The spectral gap from a supersymmetric partner

(a) On the line let W = x³/2 + x|x| − x/2 and H₋ = −d²/dx² + W² − W′. Its gap Δ is the slowest relaxation rate of the diffusion dX = −2W(X)dt + √2·dB. Bound Δ.
(b) As in (a), with W = 3x³/2 + x|x| − x/2.

Bounds are rounded outwards (lower ones down, upper ones up). Percentages come from the rounded numbers as printed.

(a) With Q = d/dx + W, H₋ = Q†Q annihilates the normalizable exp(−∫W). QQ† has the same spectrum without that zero, so Δ is the lowest level of H = QQ† = −d²/dx² + V, with V = W² + W′. V and its ground state are even, so only x > 0 is written. For x > 0, V = x⁶/4 + x⁵ + x⁴/2 − x³ + 7x²/4 + 2x − 1/2.

The Bakry–Émery bound Δ ≥ inf 2W′ says nothing, as 2W′ = 3x² + 4x − 1 gets down to about −1.0.

For real w(x), integrating ‖ψ′ + wψ‖² by parts gives H = A†A + U, with A = d/dx + w and U = V + w′ − w² (w(0) = 0 leaves no boundary term). As A†A ≥ 0, Δ ≥ inf U, and a number lies under U if the difference can be written with no negative term.

With w = ax, U = x⁶/4 + x⁵ + x⁴/2 − x³ + (7/4 − a²)x² + 2x + a − 1/2, and inf U is largest near a = 2.09. For w = 33x/16,
  w′ = 33/16 and w² = 1089x²/256
  U = x⁶/4 + x⁵ + x⁴/2 − x³ − 641x²/256 + 2x + 25/16
  U − 25/16 = x⁶/4 + x⁵ + x⁴/2 − x³ − 641x²/256 + 2x = x(x − 4/5)²(x³/4 + 7x²/5 + 129x/50 + 154/125) + x(x − 11/10)² + 103x²/6400 + 19x/12500 ≥ 0
so Δ ≥ 25/16 > 1.562.

With w = kx³ + bx² + ax, U = (1/4 − k²)x⁶ + (1 − 2bk)x⁵ + (−2ak − b² + 1/2)x⁴ − (2ab + 1)x³ + (−a² + 3k + 7/4)x² + (2b + 2)x + a − 1/2, and inf U is largest near a = 2.26, b = −0.665 and k = 0.500. For w = x³/2 − 5x²/8 + 9x/4,
  w′ = 3x²/2 − 5x/4 + 9/4 and w² = x⁶/4 − 5x⁵/8 + 169x⁴/64 − 45x³/16 + 81x²/16
  U = 13x⁵/8 − 137x⁴/64 + 29x³/16 − 29x²/16 + 3x/4 + 7/4
  U − 7/4 = x(x − 2/3)²(13x²/8 + 5x/192 + 1/8) + x(x − 5/6)² + x²/108 ≥ 0
so Δ ≥ 7/4 = 1.75.

No orthogonality is needed for an upper bound on the partner. The state ψ = e^(−a²x²/2) has ⟨xⁿ⁺²⟩/⟨xⁿ⟩ = (n + 1)/(2a²) and ⟨x⟩ = 1/(√π·a), and kinetic energy a²/2. So ⟨H⟩ = a²/2 + 15/(32a⁶) + 2/(√π·a⁵) + 3/(8a⁴) − 1/(√π·a³) + 7/(8a²) + 2/(√π·a) − 1/2, which has a minimum near a = 1.51, and a = 3/2 gives Δ ≤ 9/8 + 10/243 + 64/(243√π) + 2/27 − 8/(27√π) + 7/18 + 4/(3√π) − 1/2 < 1.863.

So 1.750 ≤ Δ ≤ 1.863, a gap of 6.1% of Δ itself. Numerically (uncertified) Δ ≈ 1.8525. On the same scale the lower bounds 1.562 and 1.750 miss it by 16% and 5.5%, and the upper by 0.57%.

(b) For x > 0, V = 9x⁶/4 + 3x⁵ − x⁴/2 − x³ + 19x²/4 + 2x − 1/2.

The Bakry–Émery bound Δ ≥ inf 2W′ says nothing, as 2W′ = 9x² + 4x − 1 gets down to about −1.0.

With w = ax, U = 9x⁶/4 + 3x⁵ − x⁴/2 − x³ + (19/4 − a²)x² + 2x + a − 1/2, and inf U is largest near a = 2.86. For w = 17x/6,
  w′ = 17/6 and w² = 289x²/36
  U = 9x⁶/4 + 3x⁵ − x⁴/2 − x³ − 59x²/18 + 2x + 7/3
  U − 7/3 = 9x⁶/4 + 3x⁵ − x⁴/2 − x³ − 59x²/18 + 2x = x(x − 2/3)²(9x³/4 + 6x² + 49x/8 + 9/2) + 3x⁴/8 ≥ 0
so Δ ≥ 7/3 > 2.33.

The state ψ = e^(−a²x²/2) has ⟨xⁿ⁺²⟩/⟨xⁿ⟩ = (n + 1)/(2a²) and ⟨x⟩ = 1/(√π·a), and kinetic energy a²/2. So ⟨H⟩ = a²/2 + 135/(32a⁶) + 6/(√π·a⁵) − 3/(8a⁴) − 1/(√π·a³) + 19/(8a²) + 2/(√π·a) − 1/2, which has a minimum near a = 1.81, and a = 7/4 gives Δ ≤ 49/32 + 17280/117649 + 6144/(16807√π) − 96/2401 − 64/(343√π) + 38/49 + 8/(7√π) − 1/2 < 2.66.

So 2.33 ≤ Δ ≤ 2.66, a gap of 13% of Δ itself. Numerically (uncertified) Δ ≈ 2.630. On the same scale the lower bound misses it by 11%, and the upper by 1.1%.